How a Zeeman field on C2 polarizes the rest of NHCHCHCHCHCHCHNH

C₆H₈N₂ is the planar all-trans zigzag NH–CH–CH–CH–CH–CH–CH–NH, numbered 1 to 8 in that order. Its chain bonds lie in the yz plane at ±30° to +y, with the even atoms towards +z, and all its angles are 120°, with the zigzag continued by the H on N1 and the H on N8. Its bonds, and their symmetric copies, are N1–C2 = 1.28, C2–C3 = 1.46, C3–C4 = 1.36, C4–C5 = 1.45, N–H = 1.01 and C–H = 1.09 Å. Ĥ is the Coulomb Hamiltonian of 8 π electrons (50 more are frozen) in 8 orbitals: π₁² π₂² π₃² π₄² of Hartree–Fock (RHF) in cc-pVDZ, and the 4 virtual π combinations closest to the STO-3G space. Its rounded integrals define a finite-basis problem, not the continuum one. Energies are in Eh, with totals counted from E(RHF) = −340.719 Eh. The Fock levels are π₁ −0.499 (15% each on C4 and C5), π₂ −0.472 (21% each on C2 and C7), π₃ −0.409 (19% each on N1 and N8), π₄ −0.308 (24% each on C3 and C6), π₅ 0.133 (18% each on C3 and C6), π₆ 0.245 (19% each on C2 and C7), π₇ 0.345 (21% each on C2 and C7) and π₈ 0.408 (21% each on C4 and C5). Percentages are uncertified weights of orbitals on atoms and, below, of vectors in excitations i → a of the RHF determinant (only the largest are listed).

ψ is the lowest of 900 ¹Ag states (in C₂h), with energy E₀. Let O_b be the π spin S_z on atom b, in Löwdin-orthogonalized projections of the valence STO-3G functions. Adding −εO_a to Ĥ, where a is C2, changes ⟨O_b⟩ by εR_b to first order. Bound R_b, first when b is C6. Bounds are rounded outwards. Widths are taken from the printed bounds; other table entries, intermediate steps and diagnostics use unrounded values.

As an exception, the self-response's ratio to the uncoupled one comes from the printed numbers. Its range is rounded outwards.

R_b = 2⟨f|K⁻¹|g⟩, where K = Ĥ − E₀, and f and g are O_aψ and O_bψ, both triplets. An untimed diagonalization, then verified, supplies ψ and the gap in K ⪰ Δ for each symmetry in which f has a part:
symmetry | states | lowest state | Δ | f consists of | ‖f‖ | ‖g‖ | ⟨f, g⟩
³Ag | 1168 | 40% π₃ → π₅ | 0.193 | 29% π₂ → π₆ and 17% π₁ → π₇ | 0.2864 | 0.266 | −0.0089
³Bu | 1184 | 70% π₄ → π₅ | 0.143 | 30% π₂ → π₇ and 16% π₁ → π₆ | 0.2871 | 0.3081 | 0.0118

For any x and y, with residuals r = f − Kx and s = g − Ky, J = ⟨f, y⟩ + ⟨x, s⟩ is off by ⟨r|K⁻¹|s⟩. As ‖2K⁻¹ − 1/Δ‖ ≤ 1/Δ, R_b lies in 2J + (⟨r, s⟩ ± ‖r‖‖s‖)/Δ, summed over symmetries (Barnsley–Robinson). With x = y = 0 this is (−0.008890 ± 0.2864×0.2660)/0.193 + (0.01181 ± 0.2871×0.3081)/0.143 ≈ [−0.98, 1.05]. Taking x = f/ω, with f's mean excitation energy ω = 0.281 and 0.280, and y likewise, gives 0.0297 + (−0.01086 ± 0.1238×0.1088)/0.193 + (0.01944 ± 0.1262×0.1853)/0.143 ≈ [−0.13, 0.35]. Later rows make J stationary in larger spaces: the span of O_cψ over all atoms c, or excitations of the determinant. Widths are relative to the uncertified R_b = 0.0910.
x and y | dimension | ms | 2J | centre shift | ± | R_b | relative width | R_a
x = y = 0 | 0 | 29 | 0 | 0.037 | 1.013 | [−0.98, 1.05] | 2230% | [0.00, 2.01]
x ∝ f, y ∝ g | 2 | 36 | 0.03 | 0.08 | 0.233 | [−0.13, 0.35] | 527% | [1.17, 1.56]
span of all O_cψ | 7 | 31 | 0.092 | −0.0009 | 0.0304 | [0.060, 0.122] | 68% | [1.322, 1.373]
singles | 16 | 60 | 0.04 | 0.112 | 1.181 | [−1.03, 1.34] | 2600% | [0.86, 3.00]
up to doubles | 172 | 41 | 0.036 | 0.116 | 1.18 | [−1.03, 1.34] | 2600% | [0.88, 3.00]
up to triples | 748 | 57 | 0.086 | 0.03 | 0.22 | [−0.11, 0.34] | 495% | [1.29, 1.66]
up to quadruples | 1604 | 95 | 0.086 | 0.032 | 0.186 | [−0.07, 0.31] | 418% | [1.30, 1.63]
up to quintuples | 2180 | 150 | 0.0909 | 0.0008 | 0.0061 | [0.085, 0.098] | 14% | [1.3350, 1.3444]

The 7 vectors made from the correlated ψ give an interval 38 times narrower than the 172 excitations of the determinant.

For all atoms, beside the uncertified sum over uncoupled RHF orbitals:
b | bonds from C2 | ⟨f, g⟩ | uncoupled | x ∝ f, y ∝ g | span of all O_cψ | up to quintuples | first of all the trial spaces to fix the sign
C2 | 0 | 0.1645 | 0.330 | [1.17, 1.56] | [1.322, 1.373] | [1.3350, 1.3444] | x ∝ f, y ∝ g
N1 | 1 | −0.1543 | −0.310 | [−1.54, −1.29] | [−1.440, −1.392] | [−1.417, −1.405] | x ∝ f, y ∝ g
C3 | 1 | −0.0207 | −0.020 | [−0.48, 0.00] | [−0.243, −0.182] | [−0.220, −0.207] | span of all O_cψ
C4 | 2 | 0.0090 | 0.001 | [0.00, 0.41] | [0.201, 0.264] | [0.229, 0.241] | span of all O_cψ
C5 | 3 | −0.0019 | −0.001 | [−0.24, 0.17] | [−0.089, −0.026] | [−0.065, −0.052] | span of all O_cψ
C6 | 4 | 0.0029 | −0.0005 | [−0.13, 0.35] | [0.060, 0.122] | [0.085, 0.098] | span of all O_cψ
C7 | 5 | −0.0004 | 2×10⁻⁵ | [−0.23, 0.16] | [−0.045, 0.005] | [−0.0218, −0.0124] | up to quintuples
N8 | 6 | 0.0009 | −0.0001 | [−0.09, 0.16] | [0.011, 0.059] | [0.027, 0.039] | span of all O_cψ

The signs provably alternate with the number of bonds. By the best bounds on R_a, the self-response is 4.04 to 4.08 times the uncoupled one.